Frustrating spins 1 on a 7-site fragment of the kagome lattice

All 7 sites have spin s = 1. H = Σ J Sᵢ·Sⱼ over 8 bonds:
J = 1 on 1–3, 2–3, 3–5, 3–6, 4–5, 6–7
J = x on 1–2, 5–6
As x rises from 0, bound the first point x* at which the ground state's total spin changes.

Bounds are rounded outwards (lower ones down, upper ones up), and the intercepts and slopes of the states' lines are rounded up. Percentages come from the printed bounds.

Write H = A + xB. For x ≤ 0, Lieb–Mattis applies to the sublattices {1,2,5,6} and {3,4,7}, of spins 4×1 = 4 and 3×1 = 3, so S = 1. Let E be the lowest energy with S = 1, and F that of the other 7 sectors. Certified diagonalization (<0.1 s) gives, at x = 0:
S | multiplets | energy ≥ | slope ⟨B⟩ ≤
0 | 36 | −7.248 | −0.396
1 | 91 | −8.177 | 1.595
2 | 105 | −7.592 | 1.760
3 | 84 | −6.696 | 1.749
4 | 49 | −5.148 | 1.977
The 3 sectors left out have energy ≥ −3.238.

Split B into solvable pieces:
  S₁·S₂ ≥ −1×(1 + 1) = −2
  S₅·S₆ ≥ −1×(1 + 1) = −2
So B ≥ −2 − 2 = −4. By Weyl, F ≥ −7.592 − 4x while E's state at x = 0 gives E ≤ −8.176 + 1.595x, so x* ≥ 0.584/5.595 ≥ 0.104.

E and F are concave, so they lie above their chords and below their states' lines ⟨A⟩ + x⟨B⟩. The spin holds while one of E's lines is under F's chords, and has changed once one of F's lines is under E's chords. A coarse scan first finds the spin changed at x = 0.5, so start there.
x = 0.5: E ≥ −7.479 with line −8.046 + 1.136x, and F ≥ −7.541 (S = 0) with line −7.122 − 0.835x.
  −8.046 + 1.136x minus F's chord is −0.454 at 0 and 0.063 at 0.5, so x* ≥ 0.5×0.454/0.517 ≥ 0.439.
  −7.122 − 0.835x minus E's chord is 1.055 at 0 and −0.0605 at 0.5, so x* ≤ 0.5×1.055/1.1155 ≤ 0.473.
x = 0.45: E ≥ −7.537 with line −8.076 + 1.2x, and F ≥ −7.501 (S = 0) with line −7.151 − 0.774x.
  [0, 0.45] is safe: at worst, at 0.45, −7.536 < −7.501.
  −8.076 + 1.2x minus F's chord is −0.035 at 0.45 and 0.065 at 0.5, so x* ≥ 0.45 + 0.05×0.035/0.1 ≥ 0.4675.
  −7.151 − 0.774x minus E's chord is 0.0377 at 0.45 and −0.059 at 0.5, so x* ≤ 0.45 + 0.05×0.0377/0.0967 ≤ 0.4695.
x = 0.47: E ≥ −7.513 with line −8.0649 + 1.1746x, and F ≥ −7.5161 (S = 0) with line −7.1408 − 0.7983x.
  −8.0649 + 1.1746x minus F's chord is −0.03533 at 0.45 and 0.003262 at 0.47, so x* ≥ 0.45 + 0.02×0.03533/0.038592 ≥ 0.4683.
  −7.1408 − 0.7983x minus E's chord is 0.036965 at 0.45 and −0.003001 at 0.47, so x* ≤ 0.45 + 0.02×0.036965/0.039966 ≤ 0.4685.

So 0.4683 ≤ x* ≤ 0.4685. The width is 0.043% of the lower end, and Weyl's bound reached 22% of that end. To first order in x, S = 0 would cross at (−7.248 + 8.177)/(1.595 + 0.396) ≈ 0.467. Classical spins start to cant near 0.500. Further diagonalization finds a ground state with S = 0 at x = 0.47, 0.5, 1 and 1.5; S = 1 at x = 2, 3, 5 and 10.